Three lower bounds compared for a hindered plane rotor

(a) A plane rotor has H = −d²/dθ² + V with V = (1/10) cos θ, on 2π-periodic functions and in units of its rotational constant. E₀ is its lowest energy. Bound E₀ by a solvable potential, by a factorization and by Temple's inequality.
(b) As in (a), with V = (1/2) cos θ.
(c) As in (a), with V = cos θ.

Bounds are rounded outwards (lower ones down, upper ones up), and energy variances are rounded up. Gaps, percentages and ratios of misses come from the rounded numbers as printed.

(a) The ground state has no node, so work among states even in θ. With c = cos θ ∈ [−1, 1], V = c/10.

Without V, level n is n². Since
  V + 1/10 = c/10 + 1/10 = (1/10)(c + 1) ≥ 0
min–max gives E₀ ≥ −1/10.

For real W(θ), integrating ‖ψ′ + Wψ‖² by parts gives H = A†A + U, with A = d/dθ + W and U = V + W′ − W². As A†A ≥ 0, E₀ ≥ inf U, and a number lies under U if the difference can be written with no negative term. With W = (bc + a) sin θ, U = b²c⁴ + 2abc³ + (a² − b² + 2b)c² + (−2ab + a + 1/10)c − a² − b, and inf U is largest near a = −0.0997 and b = −0.00488. For W = (−c/250 − 1/10) sin θ,
  W′ = −c²/125 − c/10 + 1/250 and W² = −c⁴/62500 − c³/1250 − 156c²/15625 + c/1250 + 1/100
  U = c⁴/62500 + c³/1250 + 31c²/15625 − c/1250 − 3/500
  U + 13/2000 = (1/3125)(c − 5/4)² + c²(c + 1)(c/62500 + 49/62500) + 11c²/12500 ≥ 0
so E₀ ≥ −13/2000 = −0.0065.

Let E₁ be the next level in this sector. Without V, level n is n². Since
  V + 1/8 = c/10 + 1/8 ≥ 0
min–max gives E₁ ≥ 1 − 1/8 = 7/8. If E₁ ≥ ρ, then (H − E₀)(H − ρ) ≥ 0, so a state of mean energy η < ρ and variance σ² gives Temple's bounds η − σ²/(ρ − η) ≤ E₀ ≤ η.

For ψ = 1 − c/10, Hψ = −c²/100. Averaging over the normalized measure, ⟨cⁿ⁺²⟩/⟨cⁿ⟩ = (n + 1)/(n + 2) and odd moments vanish, so ⟨c²⟩ = 1/2 and ⟨c⁴⟩ = 3/8. Then
  ‖ψ‖² = ⟨c²/100 − c/5 + 1⟩ = 1/200 + 1 = 201/200
  (ψ, Hψ) = ⟨c³/1000 − c²/100⟩ = −1/200
  ‖Hψ‖² = ⟨c⁴/10000⟩ = 3/80000
so η = (−1/200)/(201/200) = −1/201 and σ² = (3/80000)/(201/200) − (1/201)² < 0.0000126. Thus E₀ ≥ −1/201 − 0.0000126/(7/8 + 1/201) > −0.0049895.

So −0.0049895 ≤ E₀ ≤ −0.0049751, a gap of 0.015% of the zero-point energy (0.0950). Numerically (uncertified) E₀ ≈ −0.00497832. On the same scale the lower bounds −0.1000000, −0.0065000 and −0.0049895 miss it by 100%, 1.6% and 0.012%, and the upper by 0.0034%. Here Temple's inequality comes 0.00152168/0.00001118 ≈ 136 times closer than the factorization.

(b) With c = cos θ ∈ [−1, 1], V = c/2.

Without V, level n is n². Since
  V + 1/2 = c/2 + 1/2 = (1/2)(c + 1) ≥ 0
min–max gives E₀ ≥ −1/2.

With W = (bc + a) sin θ, U = b²c⁴ + 2abc³ + (a² − b² + 2b)c² + (−2ab + a + 1/2)c − a² − b, and inf U is largest near a = −0.444 and b = −0.0703. For W = (−3c/40 − 9/20) sin θ,
  W′ = −3c²/20 − 9c/20 + 3/40 and W² = −9c⁴/1600 − 27c³/400 − 63c²/320 + 27c/400 + 81/400
  U = 9c⁴/1600 + 27c³/400 + 3c²/64 − 7c/400 − 51/400
  U + 13/100 = (c − 1/6)²[(c + 1)(9c/1600 + 51/800) + 7/3200] + (1/256)(c + 49/150)² + 161/640000 ≥ 0
so E₀ ≥ −13/100 = −0.13.

Without V, level n is n². Since
  V + 1/2 = c/2 + 1/2 = (1/2)(c + 1) ≥ 0
min–max gives E₁ ≥ 1 − 1/2 = 1/2.

For ψ = 1 − 7c/15 + c²/20, Hψ = c³/40 − c²/30 + c/30 − 1/10. Averaging over the normalized measure, ⟨cⁿ⁺²⟩/⟨cⁿ⟩ = (n + 1)/(n + 2) and odd moments vanish, so ⟨c²⟩ = 1/2, ⟨c⁴⟩ = 3/8 and ⟨c⁶⟩ = 5/16. Then
  ‖ψ‖² = ⟨c⁴/400 − 7c³/150 + 143c²/450 − 14c/15 + 1⟩ = 3/3200 + 143/900 + 1 = 33403/28800
  (ψ, Hψ) = ⟨c⁵/800 − c⁴/75 + 19c³/450 − 97c²/1800 + 2c/25 − 1/10⟩ = −1/200 − 97/3600 − 1/10 = −19/144
  ‖Hψ‖² = ⟨c⁶/1600 − c⁵/600 + c⁴/360 − 13c³/1800 + 7c²/900 − c/150 + 1/100⟩ = 1/5120 + 1/960 + 7/1800 + 1/100 = 697/46080
so η = (−19/144)/(33403/28800) = −3800/33403 and σ² = (697/46080)/(33403/28800) − (3800/33403)² < 0.0000997. Thus E₀ ≥ −3800/33403 − 0.0000997/(1/2 + 3800/33403) > −0.113925.

So −0.113925 ≤ E₀ ≤ −0.113762, a gap of 0.042% of the zero-point energy (0.386). Numerically (uncertified) E₀ ≈ −0.1137847. On the same scale the lower bounds −0.500000, −0.130000 and −0.113925 miss it by 100%, 4.2% and 0.036%, and the upper by 0.0059%. Here Temple's inequality comes 0.0162153/0.0001403 ≈ 116 times closer than the factorization.

(c) With c = cos θ ∈ [−1, 1], V = c.

Without V, level n is n². Since
  V + 1 = c + 1 ≥ 0
min–max gives E₀ ≥ −1.

With W = (bc + a) sin θ, U = b²c⁴ + 2abc³ + (a² − b² + 2b)c² + (−2ab + a + 1)c − a² − b, and inf U is largest near a = −0.731 and b = −0.136. For W = (−17c/120 − 11/15) sin θ,
  W′ = −17c²/60 − 11c/15 + 17/120 and W² = −289c⁴/14400 − 187c³/900 − 497c²/960 + 187c/900 + 121/225
  U = 289c⁴/14400 + 187c³/900 + 15c²/64 + 53c/900 − 713/1800
  U + 49/120 = (c + 1)[(49/1100)(c + 11/21)² + c²(289c/14400 + 7559/52800)] ≥ 0
so E₀ ≥ −49/120 > −0.40834.

Without V, level n is n². Since
  V + 1 = c + 1 ≥ 0
min–max gives E₁ ≥ 1 − 1 = 0.

For ψ = 1 − 17c/20 + c²/5, Hψ = c³/5 − c²/20 + 3c/20 − 2/5. Averaging over the normalized measure, ⟨cⁿ⁺²⟩/⟨cⁿ⟩ = (n + 1)/(n + 2) and odd moments vanish, so ⟨c²⟩ = 1/2, ⟨c⁴⟩ = 3/8 and ⟨c⁶⟩ = 5/16. Then
  ‖ψ‖² = ⟨c⁴/25 − 17c³/50 + 449c²/400 − 17c/10 + 1⟩ = 3/200 + 449/800 + 1 = 1261/800
  (ψ, Hψ) = ⟨c⁵/25 − 9c⁴/50 + 109c³/400 − 103c²/400 + 49c/100 − 2/5⟩ = −27/400 − 103/800 − 2/5 = −477/800
  ‖Hψ‖² = ⟨c⁶/25 − c⁵/50 + c⁴/16 − 7c³/40 + c²/16 − 3c/25 + 4/25⟩ = 1/80 + 3/128 + 1/32 + 4/25 = 727/3200
so η = (−477/800)/(1261/800) = −477/1261 and σ² = (727/3200)/(1261/800) − (477/1261)² < 0.00105. Thus E₀ ≥ −477/1261 − 0.00105/(477/1261) > −0.38105.

So −0.38105 ≤ E₀ ≤ −0.37827, a gap of 0.45% of the zero-point energy (0.622). Numerically (uncertified) E₀ ≈ −0.378489. On the same scale the lower bounds −1.00000, −0.40834 and −0.38105 miss it by 100%, 4.8% and 0.41%, and the upper by 0.035%. Here Temple's inequality comes 0.029851/0.002561 ≈ 12 times closer than the factorization.